Magnetization steps of spins 1/2 on a sawtooth ring of 11 triangles

All 22 sites have spin s = 1/2. H = Σ J Sᵢ·Sⱼ over 33 bonds:
J = 2 on the path 1–2–…–22, 1–22
J = 1 on 1–3, 1–21, 3–5, 5–7, 7–9, 9–11, 11–13, 13–15, 15–17, 17–19, 19–21
Bound the lowest energy E(S) of each total spin. With M the total Sᶻ, which M are provably the ground state's in H − hM?

Bounds on E(S) are rounded outwards (lower ones down, upper ones up). Gaps, steps and percentages come from the printed numbers.

The polarized state has E(11) = 22×0.5 + 11×0.25 = 13.75. A magnon Σ uᵢS⁻ᵢ lowers this by ε if εuᵢ = Σⱼ J sⱼ(uᵢ − uⱼ). Here Σⱼ J sⱼ is 3 on {1,3,5,7,9,11,13,15,17,19,21} and 2 on {2,4,6,8,10,12,14,16,18,20,22}, which leads to ε(ε − 4)¹¹(ε⁵ − (11/2)ε⁴ + 11ε³ − (77/8)ε² + (55/16)ε − 11/32)² = 0. The largest ε is 4 (11-fold). Magnons are bosons whose hard cores and SᶻSᶻ repulsion (J > 0) only raise the energy, so E(11 − k) ≥ 13.75 − 4k, and ε is the saturation field. A mode with this ε has u = 2 on {1} and −1 on {2,22}, and 0 elsewhere. Others live on {4,5,6}, {8,9,10}, {12,13,14} and {16,17,18}. No bond joins these sets, so the bound is attained for k ≤ 5, and M jumps by at least 5 at h = 4.

For S = 5, split H − 4.5M into solvable pieces and their symmetry images, whose minima add up to a lower bound. S(A) sums the spins on the sites A, and a ⊗ b → c gives the sizes of two spins and of their sum. M′ is a piece's own M:
  S₁·S(2,22) − 1.5M′ is least at 1/2 ⊗ 1 → 1/2: −1 − 1.5×(1/2) = −1.75 [11 images]
  0.5 S(1,2,3)² − 1.5M′ is least at spin 1/2: 0.5×0.75 − 1.5×(1/2) = −0.375 [11 images]
Bonds in several pieces get their full J: 2×1 = 2 on 1–2 (and bonds equivalent by symmetry). The pieces' fields total 3×1.5 = 4.5 on every site. Subtract the squares' s(s+1) terms, 12.375. The sum is −11×1.75 − 11×0.375 − 12.375 = −35.75, so at M = S, E(S) ≥ −35.75 + 4.5S.

A moment bound minimizes ⟨H⟩ requiring only ⟨O†O⟩ ≥ 0 for spin polynomials O of a given degree (at degree 3, scalars and vectors on connected sites), and that S² acts as S(S+1) in the moments used. From degree 2 it also uses two facts about a sector's lowest state: ⟨[H, Sᵢ·Sⱼ×Sₖ]⟩ = 0, and ⟨[O, [H, O]]⟩ ≥ 0 for O = Σ c Sᵢ·Sⱼ. At S = 5 the sizes are 16 (<0.1 s), 1086 (8 s) and 1872 (13 s) moments. Certified bounds on E(S), with the pieces retuned for each S:
S | multiplets | magnons ≥ | pieces ≥ | degree 1 ≥ | degree 2 ≥ | degree 3 ≥ | trial ≤
10 | 21 | 9.750 | 9.250 | −4.751 | 9.266 | 9.647 | 9.750
9 | 209 | 5.750 | 4.750 | −8.387 | 4.814 | 5.477 | 5.750
8 | 1309 | 1.750 | 0.250 | −11.660 | 0.581 | 1.427 | 1.750
7 | 5775 | −2.250 | −4.250 | −14.569 | −3.425 | −2.564 | −2.250
6 | 19,019 | −6.250 | −8.750 | −17.114 | −7.128 | −6.475 | −6.250
5 | 48,279 | −10.250 | −13.250 | −19.296 | −10.455 | −9.997 | −9.735
4 | 95,931 | −14.250 | −16.750 | −21.114 | −13.225 | −12.746 | −12.472
3 | 149,226 | −18.250 | −18.750 | −22.569 | −15.332 | −14.930 | −14.717
2 | 177,650 | −22.250 | −19.250 | −23.660 | −16.756 | −16.520 | −16.358
1 | 149,226 | −26.250 | −19.250 | −24.387 | −17.467 | −17.423 | −17.350
0 | 58,786 | −30.250 | −19.250 | −24.751 | −17.693 | −17.682 | −17.680

Relative to the spectrum's width, about 13.75 + 17.68 = 31.43, the worst gaps to the trial energies are 40% for magnons (at S = 0), 14% for pieces (at S = 4), 46% for degree 1 (at S = 10), 3.7% for degree 2 (at S = 7) and 1.0% for degree 3 (at S = 8).

M = S is lowest wherever its trial energy − hS is below the lower bound − hS′ of every other spin S′. That proves these steps below saturation:
  M = 0 between h = 0 and −17.423 + 17.68 = 0.257
  M = 1 between h = −17.35 + 17.682 = 0.332 and −16.52 + 17.35 = 0.83
  M = 2 between h = −16.358 + 17.423 = 1.065 and −14.93 + 16.358 = 1.428
  M = 3 between h = −14.717 + 16.52 = 1.803 and −12.746 + 14.717 = 1.971
  M = 4 between h = −12.472 + 14.93 = 2.458 and −9.997 + 12.472 = 2.475
  M = 5 between h = −9.735 + 12.746 = 3.011 and −6.25 + 9.735 = 3.485
  M = 6 between h = −6.25 + 9.997 = 3.747 and −2.25 + 6.25 = 4
The widest of these, at 1/11 of the full M, spans 12% of the saturation field.